Bazley against Temple for (K⁻, π⁻, ²⁰Ne)

With rounded mass ratios and Coulomb forces alone, (K⁻, π⁻, ²⁰Ne) has masses 7/2, 1 and 133 and charges −1, −1 and 10. In the 3D continuum (ħ = 1),
H = p₁²/7 + p₂²/2 + p₃²/266 + 1/r₁₂ − 10/r₁₃ − 10/r₂₃.
E is the bottom of the spectrum at zero total momentum.

Final and intermediate bounds are rounded outwards (lower ones down, upper ones up), with the masses around a fixed centre rounded up. Gaps come from the printed bounds.

1. Bazley's projection. Since p₃² = (p₁ + p₂)² = 2p₁²/3 − 2p₂² + 3((1/3)p₁ + p₂)², the kinetic energy is at least that of masses 3.44 and 1.02 around a fixed centre. Without 1/r₁₂ the ground state is exp(−34.4r₁₃ − 10.2r₂₃), at −172 − 51 = −223, and the next level is 153/4 higher. That alone gives E ≥ −223. The bare ground state has ⟨r₁₂⟩ = 3/68.8 + 3/20.4 − (3·34.4² + 7·34.4·10.2 + 3·10.2²)/(2·44.6³) ≤ 0.1551, so by Cauchy–Schwarz 1/r₁₂ is at least 1/0.1551 times its projector. That lifts this one state and leaves the next level where it is.
E ≥ −223 + min(1/0.1551, 153/4) ≥ −216.553. It also shows that H's second level is at least −184.75.

2. Unscreened exponents. For ψ = exp(−34.1r₁₃ − 9.93r₂₃),
Hψ/ψ = −292813233/1330000 − 1/(1330r₁₃) + 31/(6650r₂₃) + 1/r₁₂ − (338613/133000)·cos θ, with θ the angle at 3.
1/r₁₃ has mean and standard deviation 34.1, and 1/r₂₃ has 9.93; cos θ has mean 0 and variance 1/3. These are independent. Particle 2's cloud has the potential 1/r − (9.93 + 1/r)e^(−19.86r), and ⟨1/r₁₂²⟩ = ∫k dk/((1 + k²/4651.24)(1 + k²/394.4196))².
⟨1/r₁₂⟩ = 34.1·9.93·(34.1² + 3·34.1·9.93 + 9.93²)/44.03³ ≈ 9.033770
⟨1/r₁₂²⟩ = 2·338.613²·1261.4149/1064.2051² − 8·338.613⁴·ln(34.1/9.93)/1064.2051³ ≈ 147.7547, so Var(1/r₁₂) ≈ 66.146
⟨1/(r₁₂r₁₃)⟩ = 34.1²·9.93·53.96/44.03² ≈ 321.3902, so their covariance is about 13.339
⟨1/(r₁₂r₂₃)⟩ = 9.93²·34.1·78.13/44.03² ≈ 135.5106, so their covariance is about 45.805
⟨cos θ/r₁₂⟩ = 338.613²/44.03³ ≈ 1.3433
H's mean is −292813233/1330000 − (1/1330)·34.1 + (31/6650)·9.93 + 9.033770, between −211.106 and −211.105, so E ≤ −211.105. Its variance, about ((1/1330)·34.1)² + ((31/6650)·9.93)² + (338613/133000)²/3 + 66.146 − (1/665)·13.339 + (31/3325)·45.805 − (338613/66500)·1.3433, is at most 61.88.
Temple's inequality, mean − variance/(second level − mean), gives E ≥ −211.106 − 61.88/(211.105 − 184.75) ≥ −213.454.

3. Screened exponents. For ψ = exp(−34r₁₃ − 9r₂₃),
Hψ/ψ = −27969/133 − 4/(133r₁₃) − 124/(133r₂₃) + 1/r₁₂ − (306/133)·cos θ.
1/r₁₃ has mean and standard deviation 34, and 1/r₂₃ has 9.
⟨1/r₁₂⟩ = 34·9·(34² + 3·34·9 + 9²)/43³ ≈ 8.29399
⟨1/r₁₂²⟩ = 2·306²·1237/1075² − 8·306⁴·ln(34/9)/1075³ ≈ 125.414, so Var(1/r₁₂) ≈ 56.624
⟨1/(r₁₂r₁₃)⟩ = 34²·9·52/43² ≈ 292.595, so their covariance is about 10.599
⟨1/(r₁₂r₂₃)⟩ = 9²·34·77/43² ≈ 114.688, so their covariance is about 40.042
⟨cos θ/r₁₂⟩ = 306²/43³ ≈ 1.1777
H's mean is −27969/133 − (4/133)·34 − (124/133)·9 + 8.29399, between −211.413 and −211.412, so E ≤ −211.412. Its variance, about ((4/133)·34)² + ((124/133)·9)² + (306/133)²/3 + 56.624 − (8/133)·10.599 − (248/133)·40.042 − (612/133)·1.1777, is at most 49.13.
Temple's inequality gives E ≥ −211.413 − 49.13/(211.412 − 184.75) ≥ −213.256.

4. Retuned exponents, aimed at Temple's bound. For ψ = exp(−34.1r₁₃ − 9.5r₂₃),
Hψ/ψ = −5744309/26600 − 1/(1330r₁₃) − 3/(7r₂₃) + 1/r₁₂ − (341/140)·cos θ.
1/r₁₃ has mean and standard deviation 34.1, and 1/r₂₃ has 9.5.
⟨1/r₁₂⟩ = 34.1·9.5·(34.1² + 3·34.1·9.5 + 9.5²)/43.6³ ≈ 8.69623
⟨1/r₁₂²⟩ = 2·323.95²·1253.06/1072.56² − 8·323.95⁴·ln(34.1/9.5)/1072.56³ ≈ 137.362, so Var(1/r₁₂) ≈ 61.738
⟨1/(r₁₂r₁₃)⟩ = 34.1²·9.5·53.1/43.6² ≈ 308.570, so their covariance is about 12.029
⟨1/(r₁₂r₂₃)⟩ = 9.5²·34.1·77.7/43.6² ≈ 125.791, so their covariance is about 43.177
⟨cos θ/r₁₂⟩ = 323.95²/43.6³ ≈ 1.2662
H's mean is −5744309/26600 − (1/1330)·34.1 − (3/7)·9.5 + 8.69623, between −211.353 and −211.352, so E ≤ −211.352. Its variance, about ((1/1330)·34.1)² + ((3/7)·9.5)² + (341/140)²/3 + 61.738 − (1/665)·12.029 − (6/7)·43.177 − (341/70)·1.2662, is at most 37.10.
Temple's inequality gives E ≥ −211.353 − 37.10/(211.352 − 184.75) ≥ −212.748.

Result: −212.748 ≤ E ≤ −211.412. Relative to the trial state's total binding, 211.412, the gaps are 5.5% (no repulsion), 2.4% (Bazley), 0.97% (Temple, unscreened exponents), 0.87% (Temple, screened exponents) and 0.63% (Temple, retuned exponents). A large basis gives −211.445 (uncertified), 1.303 above the lower bound and 0.033 below the upper. By Eckart's inequality, the ground state's weight in exp(−34r₁₃ − 9r₂₃) is at least (211.412 − 184.75)/(212.748 − 184.75) ≥ 0.952.